The lowest [3,1]S level of four electrons on a many-valley donor of charge 18, by projecting the repulsion

In an isotropic effective-mass model, four electrons with spin and valley labels are bound to a fixed charge Z = 18. In the continuum and in effective hartree, H = Σᵢ(pᵢ²/2 − 18/rᵢ) + Σᵢ<ⱼ 1/rᵢⱼ. The sector [3,1]S has an orbital function of Young symmetry [3,1] (three electrons can share an orbital, but not four), L = 0 and even parity, with multiplets at E₁ ≤ E₂ ≤ …. Enclose E₁.

Bounds and ranges are rounded outwards (lower ends down, upper ends up), with the blocks' levels rounded down. The shares kept and each step's gap come from the printed numbers.

Without repulsion the orbitals lie at −162/n², and [3,1]S begins with 1s³2s at −526.5; 1s³3s at −504. So E₁ ≥ −526.5. As Z → ∞ the lowest level becomes 1s³2s. The hydrogenic Slater integrals of 1s³2s, in units of Z, are F⁰ = 5/8 for 1s²; F⁰ = 17/81, G⁰ = 16/729 for 1s2s.

For a projector P on pair functions, Cauchy–Schwarz gives 1/r₁₂ ≥ P(P r₁₂ P)⁻¹P (Bazley). With a single function this replaces ⟨1/r₁₂⟩ by 1/⟨r₁₂⟩. At Z = 18 the six pairs of 1s³2s [3,1]S are:
pair | number | ⟨1/r₁₂⟩ | ⟨r₁₂⟩ | share kept
1s² [2]S | 3 | F⁰ = 11.25 | 0.1215 | 73%
1s2s [1,1]S | 2 | F⁰ − G⁰ = 3.383 | 0.3479 | 85%
1s2s [2]S | 1 | F⁰ + G⁰ = 4.173 | 0.3428 | 70%
Summed over pairs, that keeps 33.4 of a repulsion of 44.7.

Let P cover all pairs from 1s–2s, so that an electron outside this set feels no repulsion. Lower all omitted orbitals of each l to the first of them, written for instance ≥3s (Fox). This comparison Hamiltonian splits into blocks. The inner block, with all four in the set, has three states, starting at −492.312. The others have infinitely degenerate levels. Here are the lowest few, one for each symmetry of the core, which is named by its largest component:
1s³ [3]S + ≥3s: −460.584 − 162/9 ≥ −478.584
1s² [2]S + ≥2p, ≥2p: −315.521 − 162/4 − 162/4 ≥ −396.521
No such block undercuts −492.312, so E₁ ≥ −492.312.

Next we add hydrogenic shells or compact orbitals r^(l+j) exp(−36r), j = 0, 1, …, whose one-electron levels are also replaced by lower bounds. Compact (1,1) means one s and one p in all. At each step E₁ lies above the lesser of the two block columns, and below full CI in the same orbitals, all verified in interval arithmetic. Gaps are relative to 43.287, the best CI energy's rise above −526.5, and times leave out the integrals and the other moves.
step | added | states | inner block's lowest level | lowest other block | CI | gap | seconds | other moves tried, and their gaps
1 | 1s–2s | 3 | −492.312 | [3]S + ≥3s at −478.584 | −482.026 | 24% | 0.1 | –
2 | compact (1,1) | 24 | −486.698 | [3]S + ≥3s at −473.382 | −482.312 | 10% | 0.04 | 3s: 22%
3 | compact (2,2,1) | 166 | −485.133 | [3]S + ≥3s at −472.188 | −482.665 | 5.7% | 0.1 | 3s: 8.4%
4 | compact (3,3,2,1) | 947 | −484.470 | [3]S + ≥3s at −471.827 | −482.857 | 3.7% | 0.5 | 3s: 4.4%; 2p: 5.3%
5 | compact (5,4,3,2) | 4173 | −484.026 | [3]S + ≥3s at −471.658 | −483.062 | 2.2% | 0.9 | 3s: 2.8%; 2p: 3.5%
6 | compact (7,6,5,4,3) | 39278 | −483.711 | [3]S + ≥3s at −471.471 | −483.163 | 1.3% | 12 | 3s: 1.8%; 2p: 2.1%
7 | 3s | 42458 | −483.691 | [3]S + ≥4s at −463.596 | −483.213 | 1.1% | 13 | –
Thus −483.691 ≤ E₁ ≤ −483.213, from step 7.

These diagnostics are uncertified, and use unrounded values. The last CI state's repulsion of 41.9 comes mainly from the pair symmetries below. The fourth column is the share that the projection misses in each step's own CI state. The last is how far the lowest inner level, whichever state that then is, falls if this symmetry's repulsion is dropped.
symmetry | pairs | repulsion | missed at steps 1–7 | fall
[2]S | 4.00 | 35.8 | 25%, 6.8%, 3.5%, 2.4%, 1.9%, 1.2%, 1.2% | 36.2
[1,1]S | 2.00 | 6.08 | 15%, 8.6%, 4.5%, 2.3%, 0.95%, 0.23%, 0.20% | 6.25
In all 0.46 is missed, 97% of it in [2]S pairs, against a last gap of 0.478. Traces aside, the CI state (in brackets, the inner block's) has 4.000 (4.000) s electrons, and in unscreened orbitals it includes 97.4% (97.3%) 1s³2s and 1.7% (1.6%) 1s³3s.

The [3,1]S continuum starts at the lowest [3]S level of three electrons, which a separate calculation puts in [−453.06, −453.05]. So E₁ is bound by 30.15 to 30.65. With the inner block's next level in place of its lowest, the lower bound on E₂ first clears −483.213 at step 1, with −478.584, and reaches −466.685 at step 7, which proves E₂ − E₁ ≥ 16.528.

Beyond first order, Δ = E₁ + (13/8)Z² − 2.48268Z lies in [−1.880, −1.401]. Projection and CI at other charges give:
Z = 6 (1s–3s + 25 compact): E₁ in [−45.153, −45.026], Δ in [−1.550, −1.422]
Z = 10 (1s–3s + 25 compact): E₁ in [−139.328, −139.080], Δ in [−1.655, −1.406]